Is there a gap in a qubit chain with the moves 001 ↔ 010 ↔ 100 and 101 ↔ 110?

Each site of an infinite chain has the states |0⟩, |1⟩, and H = Σhᵢ, where hᵢ acts on 3 consecutive sites as 3P₁ + 2P₂ + P₃, with orthogonal projectors on
P₁: |001⟩ + |010⟩ + |100⟩
P₂: 2|101⟩ − |110⟩
P₃: |000⟩
Bound Δ, the infimum of the positive spectrum over all finite defects and domain walls between zero-energy states.

All bounds are rounded outwards (lower ones down, upper ones up). The percentage width comes from the printed bounds, as does the percentage after “at least”, which is rounded down.

The moves conserve the count N(1). Up to period 3, the repeating pattern on which no term acts is 1.

Upper bounds. H maps a finite defect in such patterns only to other shapes and positions of it, and any positive level among these is at least Δ (z is the Bloch phase per step, tried at ±1). A search of hundreds of defects for low levels gave these examples:
- …111 0 111… only hops, in steps of 1. On it 5H = 10 − 4z − 4z⁻¹. At z = 1 this is 2/5.
- …111 00 111… reaches more than 1000 shapes. Keeping 3, 10, 40, 200, 1000 of them, always adding the narrowest neighbour (widths up to 4, 11, 41, 201, 1001), and minimizing ⟨H²⟩/⟨H⟩, which ignores zero modes, gives Δ ≤ 0.252780, 0.252780, 0.252780, 0.252780, 0.252780, the last at z = −1.

On 4 sites, h₁+h₂ splits the strings on which it acts into connected classes:
0000: 2
0001 0010 0100 1000: [[2,1,1,0], [1,2,2,1], [1,2,2,1], [0,1,1,2]], characteristic polynomial x(x − 2)(x² − 6x + 4), eigenvalues 0, 3 − √5, 2, 3 + √5
0011 0101 0110 1001 1010 1100: [[5,5,0,5,0,0], [5,13,−4,5,0,0], [0,−4,2,0,0,0], [5,5,0,10,5,5], [0,0,0,5,13,1], [0,0,0,5,1,7]]/5, characteristic polynomial x²(25x⁴ − 250x³ + 850x² − 1150x + 516), eigenvalues 0 (×2), 0.925, 1.73, 2.91, 4.44
1011 1101 1110: [[8,−4,0], [−4,10,−4], [0,−4,2]]/5, eigenvalues 0, 6/5, 14/5

On 5 sites, h₁+h₂+h₃ has these classes:
00000: 3
00001 00010 00100 01000 10000: [[3,1,1,0,0], [1,3,2,1,0], [1,2,3,2,1], [0,1,2,3,1], [0,0,1,1,3]], characteristic polynomial (x² − 5x + 5)(x³ − 10x² + 22x − 9), eigenvalues 0.530, (5 − √5)/2, 2.40, (5 + √5)/2, …
the 10 strings connected to 00011: eigenvalues 0.136, 0.493, 0.958, 1.57, …
the 10 strings connected to 00111: eigenvalues 0, 0.0455, 0.574, 1.06, 1.34, …
10111 11011 11101 11110: [[8,−4,0,0], [−4,10,−4,0], [0,−4,10,−4], [0,0,−4,2]]/5, characteristic polynomial x(x − 2)(25x² − 100x + 68), eigenvalues 0, (10 − 4√2)/5, 2, (10 + 4√2)/5

Lower bounds. Let εₘ be the least nonzero level of m consecutive terms with open ends. Terms more than 2 apart commute, so their products are ≥ 0, and ‖h‖ ≤ 3. Squaring the block and adding its translates, as Knabe did, then gives Δ ≥ (mεₘ − 2² × 3)/(m − 2), which no length below makes positive. More flexibly, a semidefinite program makes Σᵢⱼhᵢhⱼ/(m − |i − j|) − γΣhᵢ/m + Y⊗1 − 1⊗Y ≥ 0 on the block, where Y acts on the excited states of m − 1 terms, within each class of strings that they connect. Over all translates Y cancels and only distant products are missing, so H² ≥ γH and Δ ≥ γ.
m | largest matrix | εₘ ≥ | in the class of | unknowns in Y | γ | seconds
3 | 10 | 0.0454 | 00111 | 20 | fails (≈ −2.0) | 0.02
4 | 20 | 0.0584 | 001111 | 122 | 0.156 | 0.04
5 | 35 | 0.0641 | 0011111 | 467 | 0.252779 | 0.1
6 | 70 | 0.0666 | 00111111 | – | not run | 0.01
7 | 126 | 0.0676 | 001111111 | – | not run | 0.03
8 | 252 | 0.0680 | 0011111111 | – | not run | 0.1

What mattered at m = 5. Each version of that inequality is limited by a worst block state (uncertified), whose products at distance 0, 1, … add up to about the best γ, in units of its energy. With Y = 0 it has 11, 23, 38, 14, 14% of its energy on successive terms, whereas Y forces equal shares.
version | % of its energy in the leading parts of h | products by distance | γ
Y = 0 | P₁: 48, P₂: 47, P₃: 5 | 2.433, −0.977, −2.555, 0.135, 0.049 | none
no products beyond distance 2 | P₂: 78, P₁: 19, P₃: 3 | 2.151, −0.720, −1.467 | none
full | P₂: 87, P₁: 13 | 2.130, −0.485, −1.557, 0.166, ≈0 | 0.252779

So 0.252779 ≤ Δ ≤ 0.252780, a width of under 0.001% of the upper bound. The level ε₈ ≤ 0.0681, with 16, 19, 41, 14, 6, 3, 1, <1% of its energy on successive terms, lies at least 73% below Δ: the ends put it inside the bulk gap.